The occupation of 4π in PCO⁻ from energy bounds alone

PCO⁻ is linear, in the order P–C–O along z. It has P–C = 1.62 Å and C–O = 1.21 Å. Ĥ is the Coulomb Hamiltonian of 10 electrons (20 more are frozen) in 9 orbitals: 2π⁴ 9σ² 3π⁴ of Hartree–Fock (RHF) in aug-cc-pVDZ, and the 4 virtual combinations closest to the STO-3G space. Its rounded integrals define a finite-basis problem, not the continuum one. Energies are in mEh, with totals counted from E(RHF) = −453.498 Eh. The Fock levels are 2π −384 (67% on O), 9σ −284 (81% on P), 3π −103 (70% on P), 4π 460 (56% on C), 10σ 667 (52% on P) and 11σ 1165 (53% on C). Percentages are uncertified weights of orbitals on atoms and, below, of vectors in excitations i → a of the RHF determinant (only the largest are listed).

ψ is the lowest of 1386 ¹A₁ states (in C₂v), and A is the occupation of 4π, the number of electrons in that shell. Operators are projected on these states. Enclose ⟨A⟩ in ψ from the concavity of the lowest energy of Ĥ + λA, using a sharp floor under the second level and these trial states, found anew at each λ in fixed orbitals: configuration interaction truncated by excitation rank. Bounds are rounded outwards. Widths are taken from the printed bounds; other table entries, intermediate steps and diagnostics use unrounded values.

As exceptions, the worked example's bounds on ⟨A⟩, its δ, each λ* and ratios quoted in the text come from the printed numbers. The Ritz bound U is rounded up, and Temple's L down.

The RHF value is 0. A's spectrum lies between A₋ = 0 and A₊ = 4. With ψ as a trial state, the lowest ¹A₁ level of Ĥ + λA obeys E₀(λ) ≤ E₀(0) + λ⟨A⟩. So ⟨A⟩ is enclosed by a Ritz bound U ≥ E₀(0) and Temple's L = E − σ²/(β − E) ≤ E₀(±λ), where E and σ are a trial state's mean energy and spread. β is the second level (at λ = 0, 90% 3π → 4π) rounded down, and is proved by an untimed Cholesky factorization after lifting the lowest state. λ is in mEh.

CISDTQ (726 functions) has U = −80.39. At λ = 100, L = −70.303 − 21.306²/(289 + 70.303) ≈ −71.57, so ⟨A⟩ ≥ (−71.57 + 80.39)/100 ≈ 0.08. At λ = −50, L = −87.051 − 28.982²/(125 + 87.051) ≈ −91.02, so ⟨A⟩ ≤ (−80.39 + 91.02)/50 ≈ 0.22.
λ | E | σ | β | L | ⟨A⟩
−200 | −121.28 | 44.7 | −52 | −150.16 | ≤ 0.35
−100 | −95.39 | 32.9 | 68 | −102.01 | ≤ 0.22
−50 | −87.05 | 29.0 | 125 | −91.02 | ≤ 0.22
−20 | −82.89 | 27.1 | 158 | −85.93 | ≤ 0.28
−10 | −81.62 | 26.5 | 169 | −84.42 | ≤ 0.41
0 | −80.39 | 25.9 | 180 | −82.97 | –
20 | −78.08 | 24.8 | 202 | −80.29 | ≥ 0.00
50 | −74.91 | 23.4 | 235 | −76.68 | ≥ 0.07
100 | −70.30 | 21.3 | 289 | −71.57 | ≥ 0.08
200 | −62.93 | 18.0 | 396 | −63.64 | ≥ 0.08
500 | −48.94 | 12.1 | 589 | −49.17 | ≥ 0.06

Summed over excited states, the uncertified curvature −E₀″(0) is χ = 2×0.167²/627 (71% 2π → 4π) + 2×0.231²/787 (46% 3π² → 4π²) + 2×0.127²/1065 (21% 9σ → 11σ) + 2×0.218²/1279 (55% 2π² → 4π²) + … ≈ 0.000477. If the uncertainty δ = U − L(0) = 2.58 and χ stayed constant, ±λ would give a width of 2δ/λ + χλ, which is least, 0.099, at λ* = √(5.16/0.000477) ≈ 100. At the two best λ, though, E − L is 1.3 and 4.0. Of the actual 0.14, rounding aside, about 68% comes from the errors of L, 27% from curvature and the rest from the error of U. Upper bounds E cannot replace L: doing so at λ = ±2 would claim [0.11965, 0.12058], and miss the true 0.12135.

For each trial space, trying round λ in a range set by λ*, the excitation gap and A's spread, and with the width in units of 0.121, the distance from RHF's 0 to the uncertified true 0.121:
trial | dimension | ms each | δ | λ* | best λ tried | lower | upper | width
RHF | 1 | <0.1 | 590 | 1600 | 1000, −100 | A₋ | A₊ | 33
CISD | 68 | 0.6 | 66 | 530 | 1000, −100 | 0.0 | 1.6 | 13
CISDT | 280 | 5 | 20 | 290 | 500, −100 | 0.05 | 0.56 | 4.2
CISDTQ | 726 | 49 | 2.6 | 100 | 100, −50 | 0.08 | 0.22 | 1.2
CISDTQ5 | 1128 | 180 | 0.11 | 21 | ±20 | 0.111 | 0.134 | 0.19
CISDTQ56 | 1339 | 280 | 0.0035 | 3.8 | ±5 | 0.1195 | 0.1233 | 0.031

From CISDTQ to CISDTQ56, δ shrinks 740-fold and the width 37-fold. The largest changes of occupation from RHF are 2π −0.045, 9σ −0.017, 3π −0.077, 4π +0.121 and 10σ +0.013 (uncertified).

Varying P–C, with new orbitals but λ kept near its best value above, CISDTQ56 gives:
P–C | RHF value | β − U | δ | λ | lower | upper
1.40 Å | 0 | 326 | 0.0014 | ±2 | 0.0961 | 0.0983
1.62 Å | 0 | 261 | 0.0035 | ±5 | 0.1195 | 0.1233
1.90 Å | 0 | 201 | 0.0065 | ±5 | 0.1409 | 0.1468
2.20 Å | 0 | 172 | 0.010 | ±5 | 0.1374 | 0.1449
2.60 Å | 0 | 185 | 0.037 | ±10 | 0.109 | 0.122

So ⟨A⟩ rises at each step up to 1.90 Å.